Sums of squares for the XX ladder

Each cell n ∈ ℤ has two spins ½, with Pauli matrices (Xₙ, Yₙ, Zₙ) and (X′ₙ, Y′ₙ, Z′ₙ), and

H = Σₙ [XₙXₙ₊₁ + YₙYₙ₊₁ + X′ₙX′ₙ₊₁ + Y′ₙY′ₙ₊₁ + XₙX′ₙ + YₙY′ₙ].

Bound the ground-state energy per cell, e, by writing H as a constant plus squares.

Bounds are rounded outwards (lower ones down, upper ones up). Gaps come from the printed numbers.

Term by term, e ≥ −6. Anticommuting terms do better: (Y₁Y₂ + X₁X′₁)² = 2, (X₁X₂ + Y₁Y′₁)² = 2 and (X′₁X′₂ + Y′₂Y′₃)² = 2, so e ≥ −√2 − √2 − √2 ≥ −4.243.

A square A†A has a nonnegative mean, and a Pauli string's lies in [−1, 1]. Write ≃ for equality once summed over translates.
A = 11 + 4Z′₁Z₂ + 6Z₂Z′₂ + 7Y₁Y₂ + 7X₂X₃ has A†A = 271 + 88Z′₁Z₂ + 132Z₂Z′₂ + 154Y₁Y₂ + 48Z′₁Z′₂ + 154X₂X₃ ≃ 271 + 132Z₁Z′₁ + 88Z′₁Z₂ + 154X₁X₂ + 154Y₁Y₂ + 48Z′₁Z′₂.
B = 2 − 5Z′₁Z₂ + 5X₂X′₂ + 4Y₂Y′₂ − 8Z₂Z′₂ − X₂X₃ has B†B = 135 − 20Z′₁Z₂ + 84X₂X′₂ + 96Y₂Y′₂ − 72Z₂Z′₂ − 10X′₂X₃ + 80Z′₁Z′₂ − 4X₂X₃ ≃ 135 + 84X₁X′₁ + 96Y₁Y′₁ − 72Z₁Z′₁ − 10X′₁X₂ − 20Z′₁Z₂ − 4X₁X₂ + 80Z′₁Z′₂.
C = 8 − 4Z′₁Z₂ + 7X₂X′₂ + 7Y₂Y′₂ − 8Z₂Z′₂ + 4Z′₁Z′₂ has C†C = 258 − 128Z′₁Z₂ + 224X₂X′₂ + 224Y₂Y′₂ − 258Z₂Z′₂ + 128Z′₁Z′₂ ≃ 258 + 224X₁X′₁ + 224Y₁Y′₁ − 258Z₁Z′₁ − 128Z′₁Z₂ + 128Z′₁Z′₂.
D = 12 − 2Z′₁Z₂ + X₂X′₂ + Z₂Z′₂ + 10X′₁X′₂ + 12Y′₁Y′₂ − 10Z′₁Z′₂ has D†D = 494 + 20X′₁X₂ − 68Z′₁Z₂ + 24X₂X′₂ − 2Y₂Y′₂ + 64Z₂Z′₂ + 480X′₁X′₂ + 488Y′₁Y′₂ − 484Z′₁Z′₂ ≃ 494 + 24X₁X′₁ − 2Y₁Y′₁ + 64Z₁Z′₁ + 20X′₁X₂ − 68Z′₁Z₂ + 480X′₁X′₂ + 488Y′₁Y′₂ − 484Z′₁Z′₂.
The summand of H is then ≃ 0.00649 A†A + 0.0041 B†B + 0.00271 C†C + 0.00205 D†D − 4.02417 − 0.00064 X₁X′₁ + 0.00346 Y₁Y′₁ + 0.0065 Z₁Z′₁ − 0.00284 Z′₁Z₂ + 0.01694 X₁X₂ + 0.00054 Y₁Y₂ + 0.016 X′₁X′₂ − 0.0004 Y′₁Y′₂ + 0.0058 Z′₁Z′₂, so e ≥ −4.07729, after subtracting the sizes of the leftover strings.

Matrix-product states of bond dimension χ give e ≤ −3.332 (χ = 2), −3.464 (χ = 4), −3.481 (χ = 8) and −3.485 (χ = 16 to 32). From its unrounded means, the best has ⟨A†A⟩ = 45.7, ⟨B†B⟩ = 23.5, ⟨C†C⟩ = 28.25 and ⟨D†D⟩ = 45. With their weights these contribute 0.297 + 0.096 + 0.077 + 0.092 = 0.562 to its excess of about 0.592 over −4.07729, and the leftover strings the rest. The best product state found has −3.000, which puts the correlation energy at about 0.485. Gaps to −3.485 below are fractions of that.

A semidefinite program finds the best squares built from all strings, of limited length, in a window of sites (ordered 1, 1′, 2, …), with leftover terms of H bounded by their size:

most factors | most sites spanned | window | strings | e ≥ | gap | time
1 | 1 | 4 | 13 | −6 | 519% | 0.02 s
1 | 1 | 12 | 37 | −6 | 519% | 0.02 s
2 | 2 | 4 | 40 | −4.473 | 204% | 0.02 s
2 | 2 | 10 | 112 | −4.315 | 171% | 0.08 s
2 | 3 | 6 | 100 | −3.775 | 60% | 0.07 s
3 | 3 | 4 | 112 | −4.473 | 204% | 0.05 s
3 | 3 | 6 | 208 | −3.739 | 52% | 0.3 s
2 | 3 | 10 | 184 | −3.647 | 33% | 0.5 s
3 | 3 | 8 | 304 | −3.641 | 32% | 2 s
3 | 4 | 6 | 397 | −3.738 | 52% | 0.8 s
4 | 4 | 6 | 640 | −3.738 | 52% | 3 s

So −3.641 ≤ e ≤ −3.485. The lower bound comes from the row (3, 3, 8), by a separate certificate that is not printed.

uncertified mean | best row's optimum | trial state
XₙXₙ₊₁ | −0.607 | −0.563
YₙYₙ₊₁ | −0.607 | −0.563
X′ₙX′ₙ₊₁ | −0.607 | −0.563
Y′ₙY′ₙ₊₁ | −0.607 | −0.563
XₙX′ₙ | −0.606 | −0.616
YₙY′ₙ | −0.606 | −0.616
ZₙZ′ₙ | −0.295 | −0.291
X′ₙXₙ₊₁ | 0.485 | 0.471
Z′ₙZₙ₊₁ | −0.020 | −0.018